A local average in the hard-core lattice gas on the edge-decorated triangular lattice

The infinite edge-decorated triangular lattice has sites A, B, C and D in each cell (x,y). The bonds are A–B, A–B(−1,0), B–C, B–C(1,−1), B–D, B–D(0,−1) and their translates, where a bare letter means cell 0. Each site holds n = 0 or 1 particles. The Boltzmann weight has a factor (1 − nᵢnⱼ) for each bond. Bound ⟨nᵢ⟩ on site D, averaged over the lattice's symmetries, in any periodic Gibbs state.

Bounds are rounded outwards (lower ones down, upper ones up), and the gaps between them come from the printed numbers.

Averaging over lattice symmetries keeps a state Gibbs. In a Gibbs state any finite set of free sites has Boltzmann probabilities given its boundary (the Dobrushin–Lanford–Ruelle equations), but the boundary's distribution is unknown. So any quantity's average lies between its least and greatest conditional mean, and terms that average to zero by symmetry may be added to it first. The tables give these conditional means, with one boundary state for each distinct row of means, and in each ⟨X⟩ is the wanted average. Boundary states that break an exclusion, or leave the free sites no allowed state, cannot occur and are left out.

Let site 0 = A be free, with the boundary 1 = B, 2 = B(−1,0). Take X = n₀.
boundary | odds 0:1 | X
00 | 1:1 | 1/2
01 | 1:0 | 0
X is least at 01, so ⟨X⟩ ≥ 0. X is greatest at 00, so ⟨X⟩ ≤ 1/2.

Let sites 0 = B(−1,0) and 1 = A be free, with the boundary 2 = A(−1,0), 3 = C(−1,0), 4 = C(0,−1), 5 = D(−1,0), 6 = D(−1,−1), 7 = B. Take X = n₁, Y = n₀, V = n₇ and W = n₂. By symmetry ⟨Y⟩ = ⟨V⟩ and ⟨X⟩ = ⟨W⟩.
boundary | odds 00:01:10 | X | Y | V | W | X − (3/4)(Y − V) + (1/2)(X − W) | X − (1/2)(Y − V)
000000 | 1:1:1 | 1/3 | 1/3 | 0 | 0 | 1/4 | 0.167
000001 | 1:0:1 | 0 | 1/2 | 1 | 0 | 0.375 | 0.250
000010 | 1:1:0 | 1/2 | 0 | 0 | 0 | 0.750 | 1/2
000011 | 1:0:0 | 0 | 0 | 1 | 0 | 0.750 | 1/2
100000 | 1:1:0 | 1/2 | 0 | 0 | 1 | 1/4 | 1/2
100001 | 1:0:0 | 0 | 0 | 1 | 1 | 1/4 | 1/2
X − (3/4)(Y − V) + (1/2)(X − W) is least at 000000, 100000 and 100001, so ⟨X⟩ ≥ 1/4. X − (1/2)(Y − V) is greatest at 000010, 000011 and two other rows, so ⟨X⟩ ≤ 1/2.

Let sites 0 = A, 1 = B and 2 = A(1,0) be free, with the boundary 3 = B(−1,0), 4 = C, 5 = C(1,−1), 6 = D, 7 = D(0,−1), 8 = B(1,0). Take X = (n₀ + n₂)/2, Y = n₁, V = (n₃ + n₈)/2 and W = (n₄ + n₅ + n₆ + n₇)/4. By symmetry ⟨Y⟩ = ⟨V⟩ and ⟨X⟩ = ⟨W⟩.
boundary | odds 000:001:010:100:101 | X | Y | V | W | X − (9/11)(Y − V) + (5/17)(X − W) | X + (1/2)(Y − V)
000000 | 1:1:1:1:1 | 2/5 | 1/5 | 0 | 0 | 0.354 | 1/2
000001 | 1:0:1:1:0 | 1/6 | 1/3 | 1/2 | 0 | 395/1122 | 0.083
000010 | 1:1:0:1:1 | 1/2 | 0 | 0 | 1/4 | 0.574 | 1/2
000011 | 1:0:0:1:0 | 1/4 | 0 | 1/2 | 1/4 | 0.659 | 0
000110 | 1:1:0:1:1 | 1/2 | 0 | 0 | 1/2 | 0.500 | 1/2
000111 | 1:0:0:1:0 | 1/4 | 0 | 1/2 | 1/2 | 0.586 | 0
001110 | 1:1:0:1:1 | 1/2 | 0 | 0 | 3/4 | 0.426 | 1/2
001111 | 1:0:0:1:0 | 1/4 | 0 | 1/2 | 3/4 | 0.512 | 0
011110 | 1:1:0:1:1 | 1/2 | 0 | 0 | 1 | 0.353 | 1/2
011111 | 1:0:0:1:0 | 1/4 | 0 | 1/2 | 1 | 0.439 | 0
100001 | 1:0:1:0:0 | 0 | 1/2 | 1 | 0 | 0.409 | −0.250
100011 | 1:0:0:0:0 | 0 | 0 | 1 | 1/4 | 0.745 | −0.500
100111 | 1:0:0:0:0 | 0 | 0 | 1 | 1/2 | 0.671 | −0.500
101111 | 1:0:0:0:0 | 0 | 0 | 1 | 3/4 | 0.598 | −0.500
111111 | 1:0:0:0:0 | 0 | 0 | 1 | 1 | 0.524 | −0.500
X − (9/11)(Y − V) + (5/17)(X − W) is least at 000001, so ⟨X⟩ ≥ 395/1122. X + (1/2)(Y − V) is greatest at 000000, 000010 and three other rows, so ⟨X⟩ ≤ 1/2.

Using every such identity gives a linear program for the boundary states' probabilities. Each row below adds one set of free sites, which replaces any that it contains. Gaps are relative to |⟨nᵢ⟩|, which is 0.482 at the last row's midpoint.
region added | unknowns | ⟨nᵢ⟩ ≥ | ⟨nᵢ⟩ ≤ | gap | time
each single site | 16 | 0.000 | 0.500 | 104% | <0.01 s
B(−1,0), A | 40 | 0.4776 | 0.4844 | 1.4% | <0.01 s
A, B, A(1,0) | 24 | 0.4776 | 0.4842 | 1.4% | <0.01 s
B(−1,0), C(−1,0), A | 64 | 0.4776 | 0.4839 | 1.3% | 0.02 s
D(−1,−1), B(−1,0), C(−1,0), A | 44 | 0.4776 | 0.4839 | 1.3% | 0.02 s
C(1,−1), A, B, C, A(1,0) | 44 | 0.4814 | 0.4834 | 0.41% | 0.02 s
D(0,−1), C(1,−1), A, B, C, A(1,0) | 40 | 0.4814 | 0.4834 | 0.41% | 0.02 s
D(0,−1), C(1,−1), A, B, C, D, A(1,0) | 13 | 0.4814 | 0.4834 | 0.41% | 0.01 s
D(−1,0), A, B, C, D, B(−1,1), C(−1,1), A(0,1) | 157 | 0.4814 | 0.4834 | 0.41% | 0.2 s
C(1,−1), D(−1,0), A, B, C, D, B(−1,1), C(−1,1), A(0,1) | 97 | 0.4814 | 0.4834 | 0.41% | 0.1 s

In row 8, the range is [0.0000, 0.4924] from one region and its own symmetries alone, [0.4776, 0.4834] with identities between single sites and [0.4814, 0.4834] with those between pairs. The largest shifts, in total variation, that each neighbour alone can cause in a site's distribution sum to as much as 6×1/2 = 3.00, so Dobrushin's criterion does not apply. With an added weight w^(nᵢ) for each site, row 8 gives [0.4201, 0.4221] at w = 4/5, [0.4445, 0.4466] at w = 7/8, [0.5183, 0.5200] at w = 8/7 and [0.5427, 0.5443] at w = 5/4.